Twelve spin-½ bosons on Haldane's sphere at 2l = 6 with gate-screened repulsion, total spin 2

N = 12 spin-½ bosons share the 7 orbitals of one Landau level on a sphere, a finite shell with l = 3. That is one flux quantum below the value 2l = (3/4) N − 2 of the non-Abelian singlet ν = 4/3 state. With n_m the number of pairs of angular momentum 2l − m (spin triplets for even m, singlets otherwise), and Haldane's pseudopotentials V_m as coefficients,
H = 0.9209 n₀ + 0.4325 n₁ + 0.3181 n₂ + 0.2661 n₃ + 0.238 n₄ + 0.2226 n₅ + 0.2157 n₆.
These are the rounded values for 1/r − 1/√(r² + 100) (in units of e²/εℓ) in the n = 0 Landau level, with r the chord in magnetic lengths ℓ and radius √3. There is no neutralizing background. Bound the lowest energy E with total spin S = 2.

Bounds are rounded outwards (lower ones down, upper ones up), and the certificate's constant down. Gaps come from the printed numbers.

The 7 numbers n_m ≥ 0 sum to 66, of which S(S + 1)/2 + 3N(N − 2)/8 = 48 are triplets. Spread evenly over the pair states they give 34.09, the mean energy of all 210,210 states with S = S_z = 2. The best S = 2 vector in 27,184 occupation states (3 s) gives E ≤ 28.24. Gaps to the upper bound are given as shares of the 5.85 gained below that mean.

Minimizing ⟨H⟩ over mean n_m, under conditions that every state obeys, bounds E from below. The rank-k density multipole has the square G_k = 12 + 2 Σ R_k(m) n_m ≥ 0, where the 6j symbol in R_k(m) = 7(−1)^m{3 3 6−m; 3 3 k} makes it a polynomial in x = (6 − m)(7 − m)/24 − 1: R₁ = x, R₂ = (24 x² + x − 8)/15. The spin density gives G′_k = 36 + 2 (Σ_triplet − 3 Σ_singlet) R_k n_m ≥ 0.
With G₁ alone, the minimum 22.49 has n₁ = 44/3, n₂ = 48 and n₃ = 10/3, where R₁ ≈ 0.250, −0.167, −0.500 and G₁ = 0.
With G₁ and G₂ alone, the minimum 26.75 has n₀ = 90/11, n₁ = 18, n₂ = 306/11 and n₆ = 12, where R₂ ≈ 0.417, −0.417, −0.500, 1.000 and G₁ = G₂ = 0.
With G₁, …, G₃ alone, the minimum 27.22 has n₀ = 720/77, n₁ = 18, n₂ ≈ 21.51, n₄ = 90/7 and n₆ = 30/7, where R₃ ≈ 0.167, −0.500, 0.167, 0.167, −1.000 and G₁ = G₂ = G₃ = 0.
Each row gives the bound, and the multipole that its minimum violates most (relative to its constant term), both from unrounded n_m.
conditions | E ≥ | gap | worst multipole | time
G_k, k ≤ 1 | 22.49 | 98% | G₂ = −49 | <1 ms
G_k, k ≤ 2 | 26.75 | 25% | G₃ = −18 | <1 ms
G_k, k ≤ 3 | 27.22 | 17% | G′₁ = −12 | <1 ms
all G_k, G′_k | 27.28 | 16% | all ≥ 0 | 1 ms
Onsager's choice, subtracting the potential's own multipole expansion, gives 26.89 (gap 23%).

A rounded certificate for the full linear program subtracts
0.2149 G₁ + 0.1084 G₂ + 0.0258 G₃ + 0.0055 G′₁ + 0.0419 (triplets − 48)
from H, leaving the constant −2.3760 and pair energies ≥ 0.4494. So E ≥ 66·0.4494 − 2.3760 ≥ 27.28. The best trial state's excess of 0.96 over that sits, by unrounded values, in G₂ (36%), G₃ (31%), G′₁ (16%), G₁ (11%) and n₃ (6%).

In all, 27.28 ≤ E ≤ 28.24.

The mean n_m at each optimum, and the structure factor from all the unrounded n_m (uncertified):
m | x | spread evenly | linear program | best trial
0 | 0.75 | 22.29 | 9.62 | 12.07
1 | 0.25 | 9.43 | 16.71 | 12.97
2 | −0.17 | 15.43 | 23.38 | 22.09
3 | −0.50 | 6.00 | 0 | 2.36
4 | −0.75 | 8.57 | 10.71 | 12.38
5 | −0.92 | 2.57 | 1.29 | 2.67
6 | −1.00 | 1.71 | 4.29 | 1.45
G_k/12 for k = 1, …, 6, linear program: 0, 0, 0, 2.12, 1.91, 2.45.
Best trial: 0.04, 0.26, 0.94, 1.56, 2.35, 1.85.

The same conditions, spin by spin:
S | E ≥ | E ≤
0 | 27.16 | 27.76
1 | 27.20 | 28.05
2 | 27.28 | 28.24
3 | 27.41 | 28.29
4 | 27.59 | 28.54
5 | 27.90 | 28.95
6 | 28.48 | 29.08
The ground state must have S ≤ 4. A Zeeman term −B S_z forces S = 6 when B > 1.18, and can't when 0 ≤ B < 0.12.